Bottom of the lowest band, from local energies, in a one-dimensional lattice with a centre of inversion

A particle in the infinite continuum has H = −∇² + V, where

V = 0.4 C₁ + 0.3 C₂ − 0.2 C₃
C₁ = cos x
C₂ = cos 2x
C₃ = cos 5x

Here x is the position times the lattice's wave number b, and energies are in units of ħ²b²/2m. Bound the least energy E₀, which is measured from V's mean.

Bounds are rounded outwards (lower ones down, upper ones up). Percentages come from the printed numbers.

Term by term V ≥ −(0.4×1 + 0.3×1 + 0.2×1) = −0.9, and subdividing the cell proves V ≥ v = −0.443. To improve on E₀ ≥ −0.443, write H = (∇ + ∇S)†·(∇ + ∇S) + ε, with S real and periodic. Here ε = V + ∇²S − |∇S|² is the local energy of exp(−S). The first term is nonnegative and annihilates exp(−S), so min ε ≤ E₀ ≤ max ε (Barta).

Build S from C₁, C₂ and C₃. Each symmetrized wave C below has −∇²C = tC, so its coefficient in ∇Cᵢ·∇Cⱼ is that in CᵢCⱼ times (tᵢ + tⱼ − t)/2.

wave | t | size at most
C₁ | 1 | 1
C₂ | 4 | 1
C₃ | 25 | 1
C₄ = cos 3x | 9 | 1
C₅ = cos 4x | 16 | 1
C₆ = cos 6x | 36 | 1
C₇ = cos 7x | 49 | 1
C₈ = cos 10x | 100 | 1

C₁² = 1/2 + (1/2) C₂, so |∇C₁|² = 1/2 − (1/2) C₂
C₁C₂ = (1/2) C₁ + (1/2) C₄, so ∇C₁·∇C₂ = C₁ − C₄
C₁C₃ = (1/2) C₅ + (1/2) C₆, so ∇C₁·∇C₃ = (5/2) C₅ − (5/2) C₆
C₂² = 1/2 + (1/2) C₅, so |∇C₂|² = 2 − 2 C₅
C₂C₃ = (1/2) C₄ + (1/2) C₇, so ∇C₂·∇C₃ = 5 C₄ − 5 C₇
C₃² = 1/2 + (1/2) C₈, so |∇C₃|² = 25/2 − (25/2) C₈

For S = s₁C₁ + s₂C₂ + s₃C₃, ε has mean −0.5 s₁² − 2 s₂² − 12.5 s₃², and its terms include C₁ times 0.4 − s₁ − 2 s₁s₂, C₂ times 0.3 − 4 s₂ + 0.5 s₁² and C₃ times −0.2 − 25 s₃.

The coefficients 0.4, 0.075 and −0.008 would make ∇²S cancel V. Tuned for a term-by-term estimate, S = 0.34 C₁ + 0.089 C₂ − 0.008 C₃ gives
ε = −0.074442 − 0.00052 C₁ + 0.0018 C₂ + 0.06764 C₄ + 0.029442 C₅ − 0.0136 C₆ − 0.00712 C₇ + 0.0008 C₈.
The waves add up to at most 0.12093 in size, so E₀ ≥ −0.1954.

Tuned for the true minimum, S = 0.27 C₁ + 0.068 C₂ − 0.008 C₃ gives
ε = −0.046498 + 0.09328 C₁ + 0.06445 C₂ + 0.04216 C₄ + 0.020048 C₅ − 0.0108 C₆ − 0.00544 C₇ + 0.0008 C₈.
At x = π, ε ≈ −0.1020, and subdivision proves −0.1028 ≤ ε ≤ 0.159 everywhere.

Since min ε is concave in S, it can be maximized numerically, and then proved by subdivision. The listed waves join S in order of their terms' sizes in the last ε above. The shortfall is measured from the upper end of −0.07319783 ≤ E₀ ≤ −0.07319782, which Ritz's method and a Schur complement give in 55 fully symmetric functions (the ground state is positive, so it has that symmetry).

waves in S | rounded coefficients of C₁, C₂, C₃ | E₀ ≥ | relative shortfall | time
C₁, C₂ and C₃ | 0.27, 0.068, −0.008 | −0.1021 | 39% | 7 ms
+ C₄, C₅ | 0.33, 0.085, −0.007 | −0.0799 | 9.2% | 11 ms
+ C₆, C₇, C₈ | 0.34, 0.087, −0.008 | −0.07406 | 1.2% | 14 ms
+ 8 more from the previous row's ε | 0.34, 0.087, −0.008 | −0.07319801 | 0.00026% | 13 ms

Second-order perturbation theory gives −0.4²×(1/2)/1 − 0.3²×(1/2)/4 − 0.2²×(1/2)/25 ≈ −0.09205, which is provably too low, by about 26% of |E₀|.

Scale V by λ, and compare the first row's bound and relative shortfall with those of the Schur complement on the 6 functions of least t, which lowers λV among the rest to a floor proved afresh for each λ. Barta's bounds use the unrounded coefficients.

λ | E₀ at most | floor of λV | rounded coefficients in S | Barta | Schur
1 | −0.07319782 | −0.443 | 0.27, 0.068, −0.008 | −0.1021 (39%) | −0.07319804 (0.00030%)
4 | −0.641888 | −1.77 | 0.60, 0.22, −0.032 | −0.745 (16%) | −0.641943 (0.0086%)
16 | −3.6529 | −7.08 | 1.0, 0.54, −0.12 | −4.13 (13%) | −3.6587 (0.16%)

The Schur bound is the higher at each of these depths.